The best order of 9 unequal parallel dipoles in a linear harmonic trap

9 classical particles move on the x axis: 8 of kind A (moment q = 1, trap energy 0.5x² − 0.5x) and 1 of kind B (moment q = 4, trap energy 2x² − 0.8x). A pair at distance r adds qq′/r³. Find the order in the ground state, and enclose its energy E₀.

Bounds, including the cost of other orders, are rounded outwards (lower ones down, upper ones up), and the closest rival's energy down and its slack up. Percentages come from the printed bounds.

In a fixed order each pair energy is convex in x′ − x, so it lies above its tangent at trial positions, a constant force 3qq′/r⁴. The particles then decouple. With G the net force on one from the others and the linear term, minimizing kx²/2 − Gx, where k = q, gives E ≥ E_trial − Σ (kx − G)²/(2k) for that whole order. Take AAABAAAAA at −3.216, −2.239, −1.368, −0.231, 0.859, 1.649, 2.454, 3.308, 4.278. For each later particle, a row gives the distance, the pair energy and the force on that particle.
A₁ | 0.977, 1.0723, 3.2926 | 1.848, 0.15845, 0.2572 | 2.985, 0.15039, 0.1511 | 4.075, 0.01478, 0.0109 | 4.865, 0.00868, 0.0054 | 5.67, 0.00549, 0.0029 | 6.524, 0.0036, 0.0017 | 7.494, 0.00238, 0.001
A₂ | 0.871, 1.51337, 5.2125 | 2.008, 0.49405, 0.7381 | 3.098, 0.03363, 0.0326 | 3.888, 0.01701, 0.0131 | 4.693, 0.00967, 0.0062 | 5.547, 0.00586, 0.0032 | 6.517, 0.00361, 0.0017
A₃ | 1.137, 2.72131, 7.1802 | 2.227, 0.09054, 0.122 | 3.017, 0.03641, 0.0362 | 3.822, 0.01791, 0.0141 | 4.676, 0.00978, 0.0063 | 5.646, 0.00556, 0.003
B₄ | 1.09, 3.08873, 8.5011 | 1.88, 0.60199, 0.9606 | 2.685, 0.20665, 0.2309 | 3.539, 0.09024, 0.0765 | 4.509, 0.04363, 0.029
A₅ | 0.79, 2.02824, 7.7022 | 1.595, 0.24644, 0.4635 | 2.449, 0.06808, 0.0834 | 3.419, 0.02502, 0.022
A₆ | 0.805, 1.91696, 7.1439 | 1.659, 0.21901, 0.396 | 2.629, 0.05503, 0.0628
A₇ | 0.854, 1.60556, 5.6401 | 1.824, 0.16479, 0.271
A₈ | 0.97, 1.09568, 3.3887
particle | G | kx | slack
A₁ | −3.2228 | −3.216 | 2.3×10⁻⁵
A₂ | −2.2148 | −2.239 | 0.00029
A₃ | −1.3921 | −1.368 | 0.00029
B₄ | −0.9287 | −0.924 | 2.8×10⁻⁶
A₅ | 0.8955 | 0.859 | 0.00067
A₆ | 1.6148 | 1.649 | 0.00058
A₇ | 2.4504 | 2.454 | 6.5×10⁻⁶
A₈ | 3.3185 | 3.308 | 5.5×10⁻⁵
A₉ | 4.2792 | 4.278 | 7.2×10⁻⁷
The rows' pair energies sum to 1.41607 + 2.0772 + 2.88151 + 4.03124 + 2.36778 + 2.191 + 1.77035 + 1.09568, and the trap adds 25.40430. The minimum for AAABAAAAA is therefore in [43.2332, 43.2352].

trial for AAABAAAAA | lower | upper | gap/E₀
equal spacing 0.9 from −3, matched to the equilibrium | −128 | 46 | 402%
equilibrium rounded to 0.1 | −20 | 44 | 148%
equilibrium rounded to 0.01 | 43.13 | 43.24 | 0.25%
equilibrium rounded to 0.001 | 43.2332 | 43.2352 | 0.0046%

The closest rival, AAAABAAAA, taken at −3.34, −2.37, −1.51, −0.7, 0.39, 1.5, 2.32, 3.19, 4.17, has the unbalanced forces 0.049, 0.157, −0.188, −0.067, −0.093, 0.026, 0.247, −0.119, −0.033, so it can't go below its energy less its slack, 43.485 − 0.073 = 43.412. Certifying all 9 orders at their equilibria, in interval arithmetic, took 0.01 s.
rank | order | spacings | E, at least
1 | AAABAAAAA | 0.98, 0.87, 1.14, 1.09, 0.79, 0.81, 0.85, 0.97 | 43.2351
2 | AAAABAAAA | 0.97, 0.85, 0.81, 1.09, 1.11, 0.82, 0.86, 0.98 | 43.483
3 | AABAAAAAA | 1.00, 1.22, 1.08, 0.77, 0.77, 0.80, 0.85, 0.96 | 43.985
4 | AAAAABAAA | 0.96, 0.84, 0.79, 0.78, 1.07, 1.16, 0.88, 0.99 | 44.71
5 | ABAAAAAAA | 1.39, 1.09, 0.76, 0.75, 0.76, 0.79, 0.84, 0.96 | 45.79
6 | AAAAAABAA | 0.95, 0.84, 0.79, 0.76, 0.76, 1.06, 1.24, 1.01 | 46.95
7 | BAAAAAAAA | 1.11, 0.77, 0.75, 0.74, 0.76, 0.78, 0.84, 0.95 | 48.76
8 | AAAAAAABA | 0.95, 0.83, 0.78, 0.75, 0.74, 0.75, 1.06, 1.41 | 50.27
9 | AAAAAAAAB | 0.94, 0.83, 0.77, 0.75, 0.73, 0.73, 0.75, 1.07 | 54.78
The first equilibrium's energy is at most 43.2352. So 43.2351 ≤ E₀ ≤ 43.2352, and the ground state is AAABAAAAA. Any other order costs at least 0.24 more, about 0.56% of E₀.